Lowest level of a hexomino with attractive walls

· A · ·
· B · ·
C D E F

In the union of these 6 unit squares, a particle has the energy ∫|∇ψ|² + ∮αψ², so that ∂ψ/∂n + αψ = 0 on the boundary. Here α = −1 on every wall. Bound the lowest eigenvalue λ, in the continuum. Where is the coarse lower bound's slack?

Bounds are rounded outwards (lower ones down, upper ones up). Gaps come from the printed bounds.

A constant ψ gives λ ≤ (−1×14)/6 = −7/3. Along a straight run of squares, the energy per unit probability is at least the lowest level of an interval with the same length and end coefficients.

direction | runs | length | α at the ends | level ≥
along x | A, B | 1 | −1, −1 | −2.3821
along x | CDEF | 4 | −1, −1 | −1.0665
along y | ABD | 3 | −1, −1 | −1.1691
along y | C, E, F | 1 | −1, −1 | −2.3821

No square's two runs are cheaper than A's, so slicing gives λ ≥ −3.5512.

From above, try a piecewise bilinear ψ with these corner values:

 · 16 16  ·  ·
 ·  6  6  ·  ·
 9  3  3  6 16
 9  4  3  6 16

Summed over A to F, ∫|∇ψ|² = (600 + 54 + 184 + 4 + 54 + 600)/6 = 748/3 and ∫ψ² = (4656 + 756 + 1498 + 382 + 756 + 4656)/36 = 3176/9. The integral of ψ² is 1290 where α = −1. So λ ≤ −4683/1588 ≤ −2.948.

Hersch's method gives each shared edge its own number p, and adds p∫ψ² over that edge to the energy on one side and −p∫ψ² on the other, which changes nothing in total. Each square then separates into intervals with these Robin coefficients at their ends (α at walls), and λ is at least the lowest square's level. The table gives each interval's two coefficients and its ground state, with rounded constants and coordinates measured within the square, and adds up the exact levels, each rounded down.

square | x ends: ground state | y ends: ground state | level ≥
A | (−1, −1): cosh(1.54x − 0.77) | (0.917, −1): cosh(1.01y + 1.5) | −2.3821 − 1.0267 = −3.4088
B | (−1, −1): cosh(1.54x − 0.77) | (0.458, −0.917): cosh(1.01y + 0.49) | −2.3821 − 1.0263 = −3.4084
C | (−1, 0.917): cosh(1.01(1−x) + 1.5) | (−1, −1): cosh(1.54y − 0.77) | −1.0267 − 2.3821 = −3.4088
D | (−0.917, −0.458): cosh(1.28(1−x) − 0.38) | (−1, −0.458): cosh(1.33(1−y) − 0.36) | −1.6329 − 1.7754 = −3.4083
E | (0.458, −0.917): cosh(1.01x + 0.49) | (−1, −1): cosh(1.54y − 0.77) | −1.0263 − 2.3821 = −3.4084
F | (0.917, −1): cosh(1.01x + 1.5) | (−1, −1): cosh(1.54y − 0.77) | −1.0267 − 2.3821 = −3.4088

Hence λ ≥ −3.4088, set by A, C and F. Subdividing tightens this. Each row below uses the optimal p on its grid for the lower bound, and Rayleigh–Ritz with piecewise biquadratic functions for the upper one. Graded parts grow as 1:3:5:… from both ends.

parts per side | numbers p | functions | lower | upper | gap/(−upper) | time
1 | 5 | 39 | −3.4087 | −3.4051 | 0.11% | 5 ms
2 equal | 34 | 125 | −3.40740 | −3.40659 | 0.024% | 10 ms
4 graded | 164 | 441 | −3.40705 | −3.40684 | 0.0062% | 20 ms
8 graded | 712 | 1649 | −3.406939 | −3.406894 | 0.0013% | 50 ms
16 graded | 2960 | 6369 | −3.406910 | −3.406898 | 0.00035% | 0.2 s

With undivided squares, the best p makes all 6 levels equal, and their Lagrange multipliers act as probabilities. On the best trial state the 6 inequalities have a total slack of −3.406898 − (−3.4087) ≈ 0.0018. The shares, uncertified, are:

square | multiplier | trial probability | slack
A | 34.5% | 37.5% | 0.1%
F | 36.4% | 36.0% | 0.1%
C | 14.9% | 12.3% | 23.5%
B | 5.5% | 5.9% | 12.9%
E | 5.8% | 5.7% | 6.3%
D | 2.9% | 2.6% | 57.1%